Moment hierarchy for the transverse-field Ising ferromagnet on the pendant-spin rutile net, J = (−1, −1, −1, −1), h = 3

Spins 1/2 with Pauli matrices X, Y, Z sit on the infinite rutile net with one extra site hanging from every site. Its 3D cell has twelve sites (A1, A2, B1 to B4, C1, C2, D1 to D4), and B1(1,−1,0) is B1 shifted by (1,−1,0) cells. Each cell's 18 bonds form four symmetry classes:
class 1, J₁ = −1: A1–B3, A1–B4, A2–B1(1,−1,0), A2–B2 (making three-site paths)
class 2, J₂ = −1: A1–B1, A1–B1(0,0,−1), A1–B2, A1–B2(0,0,−1), A2–B3(0,−1,0), A2–B3(0,−1,1), A2–B4(1,0,0), A2–B4(1,0,1) (making one-dimensional strands)
class 3, J₃ = −1: A1–C1, A2–C2 (to the pendant sites, making dimers)
class 4, J₄ = −1: B1–D1, B2–D2, B3–D3, B4–D4 (to the pendant sites, making dimers)
H = Σ J ZᵢZⱼ − h Σ Xᵢ counts each bond once, with h = 3. Bound the ground-state energy per site, e.

Bounds and proved ranges are rounded outwards (lower ends down, upper ends up), and a tiny safety margin can shift even round values. Gaps and percentages come from the printed numbers.

Let z₁, z₂, z₃, z₄ be the means of ⟨ZZ⟩ over each class and x(A), x(B), x(C), x(D) those of ⟨X⟩ over each letter's sites. Then e = −(1/3)z₁ − (2/3)z₂ − (1/6)z₃ − (1/3)z₄ − 0.5 x(A) − x(B) − 0.5 x(C) − x(D). Squares give a first bound. Products are symmetrized, so that anticommuting strings cancel, and a string outside H is bounded by ±1.
Call A1 site 0 and B3, B4, B1, B2, B1(0,0,−1), B2(0,0,−1), C1 sites 1 to 7, with T₁ = Z₀Z₁+Z₀Z₂, T₂ = Z₀Z₃+Z₀Z₄+Z₀Z₅+Z₀Z₆, T₃ = Z₀Z₇ and T₄ = X₀. For V = −1.2 + 0.15 T₁ + 0.09 T₂ + T₄,
  0 ≤ V² = 1.44 − 0.36 T₁ − 0.216 T₂ − 2.4 T₄ + 0.0225 T₁² + 0.027 T₁T₂ + 0.3 T₁T₄ + 0.0081 T₂² + 0.18 T₂T₄ + T₄².
On average T₁ = 2z₁, T₂ = 4z₂, T₄ = x(A), T₁² ≤ 4, T₁T₂ ≤ 8, T₁T₄ = 0, T₂² ≤ 16, T₂T₄ = 0 and T₄² = 1, so −0.72 z₁ − 0.864 z₂ − 2.4 x(A) ≥ −2.8756.
Call B1 site 0 and A2(−1,1,0), A1, A1(0,0,1), D1 sites 1 to 4, with T₁ = Z₀Z₁, T₂ = Z₀Z₂+Z₀Z₃, T₃ = Z₀Z₄ and T₄ = X₀. For V = −1.2 + 0.18 T₁ + 0.24 T₂ + T₄,
  0 ≤ V² = 1.44 − 0.432 T₁ − 0.576 T₂ − 2.4 T₄ + 0.0324 T₁² + 0.0864 T₁T₂ + 0.36 T₁T₄ + 0.0576 T₂² + 0.48 T₂T₄ + T₄².
On average T₁ = z₁, T₂ = 2z₂, T₄ = x(B), T₁² = 1, T₁T₂ ≤ 2, T₁T₄ = 0, T₂² ≤ 4, T₂T₄ = 0 and T₄² = 1, so −0.432 z₁ − 1.152 z₂ − 2.4 x(B) ≥ −2.8756.
Call C1 site 0 and A1 site 1, with T₁ = Z₀Z₁ and T₂ = X₀. For V = −1.05 + 0.33 T₁ + T₂,
  0 ≤ V² = 1.1025 − 0.693 T₁ − 2.1 T₂ + 0.1089 T₁² + 0.66 T₁T₂ + T₂².
On average T₁ = z₃, T₂ = x(C), T₁² = 1, T₁T₂ = 0 and T₂² = 1, so −0.693 z₃ − 2.1 x(C) ≥ −2.2114.
Call D1 site 0 and B1 site 1, with T₁ = Z₀Z₁ and T₂ = X₀. For V = −1.05 + 0.33 T₁ + T₂,
  0 ≤ V² = 1.1025 − 0.693 T₁ − 2.1 T₂ + 0.1089 T₁² + 0.66 T₁T₂ + T₂².
On average T₁ = z₄, T₂ = x(D), T₁² = 1, T₁T₂ = 0 and T₂² = 1, so −0.693 z₄ − 2.1 x(D) ≥ −2.2114.
Multiplying by 5/24, 5/12, 5/21 and 10/21 and adding gives e ≥ −3.37683 + R, with the remainder R = −0.00334 z₁ − 0.00667 z₂ − 0.00167 z₃ − 0.00334 z₄ (rounded away from zero). Since z₁ ≤ 1, z₂ ≤ 1, z₃ ≤ 1 and z₄ ≤ 1, R ≥ −0.01502. So e ≥ −3.3919.

Any state bounds e from above. These repeat a unit along the given cell vectors, perhaps with commuting or disjoint gates on top, so that interval arithmetic can evaluate them on the infinite lattice.
optimized unit | repeated by | e ≤
twelve unentangled spins | (1,0,0) (0,1,0) (0,0,1) | −3.1209
twelve spins with 18 commuting gates exp(−iθSᶻSᶻ), one a bond, in local axes | (1,0,0) (0,1,0) (0,0,1) | −3.1532
two 12-site clusters | (1,0,0) (0,1,1) (0,1,−1) | −3.1458
one 16-site and one 8-site cluster joined by three 4-site gates | (1,0,0) (0,1,0) (0,0,2) | −3.1539

The matrix ⟨P†Q⟩ over any list of operators is positive semidefinite in every state. A ground state averaged over symmetries keeps its energy, so entries can be equated under translations and 16 point operations, and many vanish or coincide by spin symmetries and time reversal. Optimizing over the remaining entries, or moments, is a semidefinite program, whose dual certificate is verified in interval arithmetic. Lists are centred on A1, B1, C1 and D1, with 1 included, and reach is the sum of an operator's sites' distances from the centre, in bonds. For example, with A1, B3, B1, C1 as sites 0 to 3, the matrix's real part includes
P \ Q | Z₀ | Z₁ | Z₂ | Z₃ | iY₀
Z₀ | 1 | z₁ | z₂ | z₃ | x(A)
Z₁ | z₁ | 1 | ⟨Z₁Z₂⟩ | ⟨Z₁Z₃⟩ | 0
Z₂ | z₂ | ⟨Z₁Z₂⟩ | 1 | ⟨Z₂Z₃⟩ | 0
Z₃ | z₃ | ⟨Z₁Z₃⟩ | ⟨Z₂Z₃⟩ | 1 | 0
iY₀ | x(A) | 0 | 0 | 0 | 1

rung | operators added (how many at each centre) | moments | e ≥ | relative gap to −3.1539 | seconds
1 | X, Y, Z to reach 1 (24+15+6+6); H's own bond strings to reach 1 (7+4+1+1) | 66 | −3.2329 | 2.5% | <0.1
2 | X, Y, Z to reach 2 (72+66+24+15); H's own bond strings to reach 3 (25+22+7+4) | 458 | −3.1905 | 1.2% | 0.1
3 | other Pauli strings on bonds to reach 1 (56+32+8+8) | 840 | −3.1750 | 0.67% | 0.4
4 | X, Y, Z to reach 4 (432+408+216+165) | 3844 | −3.1656 | 0.37% | 26

Starting from rung 3's −3.1750, each group of operators is either dropped or extended by one shell, and the extensions' gains were used to choose rung 4:
operators | e ≥ if dropped | next reach (how many) | moments | e ≥ if extended
X, Y, Z | −3.2135 | 3 (216+165+72+66) | 1950 | −3.1678
H's own bond strings | −3.1751 | 5 (83+63+25+22) | 1428 | −3.1750
other Pauli strings on bonds | −3.1905 | 3 (200+176+56+32) | 2719 | −3.1711
Dropping X, Y, Z costs most, 0.0385 or 182% of that rung's gap. Of the extensions that were run, that of X, Y, Z gains most, 0.0072 or 34% of that rung's gap.

Rung 4 raises the −3.3919 worked out above to −3.1656, with a separate certificate that isn't printed. So −3.1656 ≤ e ≤ −3.1539, which is 0.0330 to 0.0447 below the unentangled state's −3.1209. Quantum Monte Carlo on 1152 sites at temperature 1/10 gives an uncertified −3.1572 ± 0.0006. Minimizing and maximizing a mean under rung 3 and e ≤ −3.1539 bounds it too.
symmetry-averaged mean | rung 4, uncertified | best trial state | proved range
z₁ | 0.443 | 0.449 | 0.198 to 0.634
z₂ | 0.447 | 0.462 | 0.221 to 0.631
z₃ | 0.233 | 0.231 | not run
z₄ | 0.208 | 0.204 | not run
x(A) | 0.689 | 0.664 | not run
x(B) | 0.808 | 0.798 | not run
x(C) | 0.969 | 0.969 | not run
x(D) | 0.975 | 0.975 | ≥ 0.916
ZZ on A1–D3 (2 steps) | 0.139 | not run | −0.051 to 0.322
ZZ on A1–D1 (2 steps) | 0.140 | not run | −0.028 to 0.311
ZZ on A1–B3(−1,0,0) (3 steps) | 0.375 | not run | 0.037 to 0.627
ZZ on A1–B3(0,0,1) (3 steps) | 0.379 | not run | not run
ZZ on A1–D3(−1,0,0) (4 steps) | 0.120 | not run | not run

At other values of h, rung 3 and a state with commuting gates, its repeating unit and angles chosen afresh for each row, give these bounds, beside some of the rung's uncertified means:
h | e ≥ | e ≤ | relative gap | x(A) | x(B) | x(C) | x(D) | ZZ on A1–D3
0 | −1.5001 | −1.4999 | 0.013% | 0.00 | 0.00 | 0.00 | 0.00 | 1.00
1 | −1.7669 | −1.7659 | 0.057% | 0.16 | 0.28 | 0.71 | 0.72 | 0.68
2 | −2.3758 | −2.3679 | 0.33% | 0.40 | 0.57 | 0.91 | 0.92 | 0.34
4 | −4.1043 | −4.0910 | 0.33% | 0.91 | 0.95 | 0.99 | 0.99 | 0.04
5 | −5.0788 | −5.0735 | 0.10% | 0.96 | 0.97 | 0.99 | 0.99 | 0.02
7 | −7.0547 | −7.0529 | 0.026% | 0.98 | 0.99 | 1.00 | 1.00 | 0.01